Bounds on the magnetization curve of the spin-1 Heisenberg antiferromagnet on a five-coordinated tetragonal net, J = (1, 3/4, 1)

Spins 1 sit on an infinite five-coordinated tetragonal net. Its 3D cell has four sites (A1 to A4), and A3(1,0,0) is A3 shifted by (1,0,0) cells. Each cell's ten bonds form three symmetry classes:
class 1, J₁ = 1: A1–A2, A1–A4, A2–A3, A3–A4 (making squares)
class 2, J₂ = 3/4: A1–A3(1,0,0), A2–A4(0,1,0) (making dimers)
class 3, J₃ = 1: A1–A2(0,0,−1), A1–A4(−1,0,−1), A2–A3(0,1,1), A3–A4(−1,−1,−1) (making squares)
H = Σ J Sᵢ·Sⱼ − h Σ Sᶻᵢ counts each bond once, with ħ = 1. Bound the ground-state energy per site e at every h ≥ 0, and the field h* at which all spins become polarized.

Decimal bounds and ranges are rounded outwards (lower ends down, upper ends up), and the cone's coefficient of sin²θ up. Gaps and the trial energy's size come from the rounded bounds.

Let c₁, c₂, c₃ be the mean of ⟨S·S⟩ over each class, and m that of ⟨Sᶻ⟩. Then e = c₁ + (3/8)c₂ + c₃ − hm. A piece with total spin T has Tᶻ ≤ T, so any rising line under its levels, plotted against T, is an operator inequality in Tᶻ. Averaged over the piece's symmetry copies, it holds for these means in any state. S₁, S₂, … are a piece's spins as listed, and a sum of spins shares its letter with its quantum number.

The bond A1–A2 has levels −2, −1, 1 at T = 0, 1, 2, so c₁ ≥ max[−2, 2m − 2, 4m − 3].
The bond A1–A3(1,0,0) likewise gives c₂ ≥ max[−2, 2m − 2, 4m − 3].
The bond A1–A2(0,0,−1) likewise gives c₃ ≥ max[−2, 2m − 2, 4m − 3].
(a) On the five-arm star {A1, A2, A4, A2(0,0,−1), A3(1,0,0), A4(−1,0,−1)}, K = S₂+…+S₆ and T = S₁+K give S₁·K = (1/2)T(T+1) − (1/2)K(K+1) − 1. Its lowest level for each T is −2, −3, −4, −5, −6, −1, 5 at T = 0, 1, 2, 3, 4, 5, 6, and Tᶻ averages to 6m. So
  2c₁ + c₂ + 2c₃ ≥ max[−6, 30m − 26, 36m − 31].
(b) On the square {A1, A3, A2, A4} (opposite corners first), K = S₁+S₂, L = S₃+S₄ and T = K+L give K·L = (1/2)T(T+1) − (1/2)L(L+1) − (1/2)K(K+1). Its lowest level for each T is −6, −5, −3, 0, 4 at T = 0, 1, 2, 3, 4, and Tᶻ averages to 4m. So
  4c₁ ≥ max[−6, 4m − 6, 8m − 7, 12m − 9, 16m − 12].
(c) The square {A1, A3(0,1,0), A2(0,0,−1), A4(−1,0,−1)} (opposite corners first) has the levels of (b), and Tᶻ averages to 4m. So
  4c₃ ≥ max[−6, 4m − 6, 8m − 7, 12m − 9, 16m − 12].

Minimizing e under these, with c₁ ≤ 1, c₂ ≤ 1, c₃ ≤ 1 and |m| ≤ 1, gives a broken line:
h | optimal c₁, c₂, c₃ | optimal m | e ≥
0 to 1/2 | −3/2, 0, −3/2 | 0 | −3
1/2 to 1 | −5/4, −1, −5/4 | 1/4 | −23/8 − (1/4)h
1 to 19/4 | −23/20, −7/5, −23/20 | 3/10 | −113/40 − (3/10)h
19/4 to 15/2 | −3/4, −1, −3/4 | 1/2 | −15/8 − (1/2)h
15/2 to 19/2 | 0, 0, 0 | 3/4 | −(3/4)h
above 19/2 | 1, 1, 1 | 1 | 19/8 − h
As e is concave in h, and its slope is at least −1, only the corners need proof, each by a positive combination of the inequalities. For example:
  h = 0: e = (3/8)(2c₁ + c₂ + 2c₃) + (1/4)c₁ + (1/4)c₃ ≥ −9/4 − 3/8 − 3/8 = −3
  h = 19/4: e = (3/8)(c₂ − 2m) + (c₁ − 2m) + (c₃ − 2m) ≥ −3/4 − 7/4 − 7/4 = −17/4
  h = 19/2: e = (c₁ − 4m) + (3/8)(c₂ − 4m) + (c₃ − 4m) ≥ −3 − 9/8 − 3 = −57/8

Trial states give upper bounds. In the cone state the spins have azimuth 0° at A1, 140° at A2, 0° at A3, 220° at A4, advancing by 120°, 40° and 280° per cell along the axes, and one polar angle θ. So e ≤ −1.8365 sin²θ + (19/8) cos²θ − h cos θ, which is least at cos θ ≈ 0.1187 h, up to 1.
State 1 has all spins up: c₁ = 1, c₂ = 1, c₃ = 1 and m = 1, so e ≤ 19/8 − h.

The pieces are added one at a time below. Gaps are relative to 1.836, the size of the trial energy at h = 0. The last column is what the inequalities allow once e is at most the trial energy, before that is rounded.
h | e ≥ from bonds | with (a) | with (b) | with (c) | e ≤ | gap | m over its saturated value
0 | −4.750 | −3.125 | −3.125 | −3.000 | −1.836 (cone) | 63% | ≤ 0.51
2 | −4.750 | −3.650 | −3.538 | −3.425 | −2.073 (cone) | 74% | ≤ 0.65
4 | −4.750 | −4.450 | −4.238 | −4.025 | −2.786 (cone) | 67% | ≤ 0.79
6 | −5.375 | −5.375 | −5.125 | −4.875 | −3.973 (cone) | 49% | 0.17 to 0.91
8 | −6.375 | −6.375 | −6.125 | −6.000 | −5.635 (cone) | 20% | 0.42 to 1.00

Above h = 19/2 the lower bound equals the polarized state's energy, so h* ≤ 19/2. The cone is lower than that state up to h = 8.423. So 8.423 ≤ h* ≤ 9.500.